Seven quantum particles joined as a network of 13 bonds: bounds from springs

Seven distinguishable particles of mass 1 move in the two-dimensional continuum at zero total momentum. They are bonded along 13, 14, 17, 23, 24, 25, 26, 27, 34, 36, 45, 56, 57, and H = Σpᵢ²/2mᵢ + Σ_bonds v(r), with ħ = 1. Bound the ground-state energy E for v = ln r and v = r.

Bounds are rounded outwards (lower ones down, upper ones up), and the constants in their formulas in the safe direction. Percentages come from the printed numbers.

If the kinetic energy is at least Σap², with each p conjugate to its bond, then E is at least the sum of the lowest levels e(a) of ap² + v. The naive split divides each particle's 1/2m equally among its bonds. Any springs kr²/2 on the bonds give a split that wastes nothing: if their ground state has ⟨r²⟩ = D on a bond, then a = kD²/2 and p = Σₗ⟨rₗ·r⟩pₗ/⟨r²⟩ (optimized Hall–Post). In the tables D, a and e are rounded down in turn, and sums count each bond of a row. For k = 1 the normal modes' z = ω² solve z⁶ − 26z⁵ + 275z⁴ − 1512z³ + 4551z² − 7102z + 4487 = 0, and are 2.33, 2.80, 3.85, 4.76, 5.91, 6.35, so Σω = ΣD ≈ 12.29.
bonds | naive a | D | a
13 | 1/6 + 1/8 = 7/24 | 0.983832 | 0.483962
14 | 1/6 + 1/8 = 7/24 | 0.977106 | 0.477368
17 | 1/6 + 1/6 = 1/3 | 1.045544 | 0.546581
23 | 1/10 + 1/8 = 9/40 | 0.880997 | 0.388077
24 | 1/10 + 1/8 = 9/40 | 0.879884 | 0.387097
25 | 1/10 + 1/8 = 9/40 | 0.862933 | 0.372326
26 | 1/10 + 1/6 = 4/15 | 0.929898 | 0.432355
27 | 1/10 + 1/6 = 4/15 | 0.949921 | 0.451174
34 | 1/8 + 1/8 = 1/4 | 0.910141 | 0.414178
36 | 1/8 + 1/6 = 7/24 | 0.982985 | 0.483129
45 | 1/8 + 1/8 = 1/4 | 0.932124 | 0.434427
56 | 1/8 + 1/6 = 7/24 | 0.978219 | 0.478456
57 | 1/8 + 1/6 = 7/24 | 0.981025 | 0.481205

For v = ln r, scaling gives e(a) ≥ 0.526508 + (ln a)/2. The best springs obey k ∝ 1/D, solved by iteration (0.06 s) and rounded.
bond | naive e | e at k = 1 | tuned k | D | a | e
13 | −0.0896 | 0.16363 | 0.84 | 1.06502 | 0.47639 | 0.15574
14 | −0.0896 | 0.15677 | 0.84 | 1.05637 | 0.46868 | 0.14759
17 | −0.0228 | 0.22447 | 0.77 | 1.16105 | 0.51899 | 0.19857
23 | −0.2194 | 0.05323 | 0.98 | 0.91116 | 0.40680 | 0.07679
24 | −0.2194 | 0.05196 | 0.99 | 0.90405 | 0.40456 | 0.07403
25 | −0.2194 | 0.03251 | 1 | 0.89132 | 0.39722 | 0.06487
26 | −0.1344 | 0.10725 | 0.91 | 0.97712 | 0.43441 | 0.10962
27 | −0.1344 | 0.12855 | 0.88 | 1.01384 | 0.45226 | 0.12975
34 | −0.1667 | 0.08577 | 0.94 | 0.94953 | 0.42375 | 0.09720
36 | −0.0896 | 0.16277 | 0.85 | 1.04797 | 0.46675 | 0.14552
45 | −0.1667 | 0.10964 | 0.91 | 0.97522 | 0.43272 | 0.10767
56 | −0.0896 | 0.15791 | 0.86 | 1.04073 | 0.46574 | 0.14444
57 | −0.0896 | 0.16077 | 0.84 | 1.05785 | 0.46999 | 0.14898
Summing over bonds gives E ≥ −1.7312 (naive), 1.59523 (k = 1) and 1.60077 (tuned k). Parabolas α + 1.26 kr²/2 that touch v lie above it, so envelope theory gives Σα + Σω ≤ −7.2490 + 11.5911 × √1.26, and E ≤ 5.7620. A Gaussian with variances sD has ⟨H⟩ ≤ 2.8978/s + 6.5 ln s + 0.76106, so E ≤ 2.0101 at s = 0.446. Write it as exp(−ρ²/4s). Any function of this hyperradius ρ sees at most −0.96594∇² + 13 ln ρ − 14.834 in 12 dimensions, the operator that reproduces those terms, so E ≤ 1.9219.
Thus 1.60077 ≤ E ≤ 1.9219. Relative to ⟨T⟩ = 6.5, the three splits fall short by 56%, 5.0% and 4.9%, and the envelope misses by 59%. Tuning the springs closes 2% of the gap left at k = 1.

For v = r, scaling gives e(a) ≥ 1.73721 a^(1/3). The best springs obey k ∝ 1/√D, solved by iteration (0.06 s) and rounded.
bond | naive e | e at k = 1 | tuned k | D | a | e
13 | 1.152 | 1.36392 | 0.93 | 1.017682 | 0.481589 | 1.36168
14 | 1.152 | 1.35769 | 0.93 | 1.010203 | 0.474537 | 1.35500
17 | 1.204 | 1.42037 | 0.89 | 1.094669 | 0.533243 | 1.40872
23 | 1.056 | 1.26714 | 0.99 | 0.894705 | 0.396246 | 1.27597
24 | 1.056 | 1.26607 | 0.99 | 0.891506 | 0.393417 | 1.27292
25 | 1.056 | 1.24976 | 1 | 0.875589 | 0.383328 | 1.26195
26 | 1.118 | 1.31360 | 0.96 | 0.950837 | 0.433963 | 1.31523
27 | 1.118 | 1.33239 | 0.95 | 0.976208 | 0.452666 | 1.33386
34 | 1.094 | 1.29493 | 0.97 | 0.928076 | 0.417742 | 1.29863
36 | 1.152 | 1.36313 | 0.93 | 1.011824 | 0.476061 | 1.35645
45 | 1.094 | 1.31570 | 0.96 | 0.951305 | 0.434390 | 1.31566
56 | 1.152 | 1.35872 | 0.93 | 1.006734 | 0.471283 | 1.35190
57 | 1.152 | 1.36132 | 0.93 | 1.012957 | 0.477128 | 1.35747
Summing over bonds gives E ≥ 14.556 (naive), 17.26474 (k = 1) and 17.26544 (tuned k). Parabolas α + 1.09 kr²/2 that touch v lie above it, so envelope theory gives Σα + Σω ≤ 6.279 + 11.978 × √1.09, and E ≤ 18.785. A Gaussian with variances sD has ⟨H⟩ ≤ 2.9943/s + 16.047 √s, so E ≤ 17.330 at s = 0.518. Functions of its hyperradius see at most −0.99810∇² + 4.7298 ρ in 12 dimensions, so E ≤ 17.315.
Thus 17.26544 ≤ E ≤ 17.315. Relative to the best upper bound, the three splits fall short by 16%, 0.29% and 0.29%, and the envelope misses by 8.5%. Tuning the springs closes 1% of the gap left at k = 1.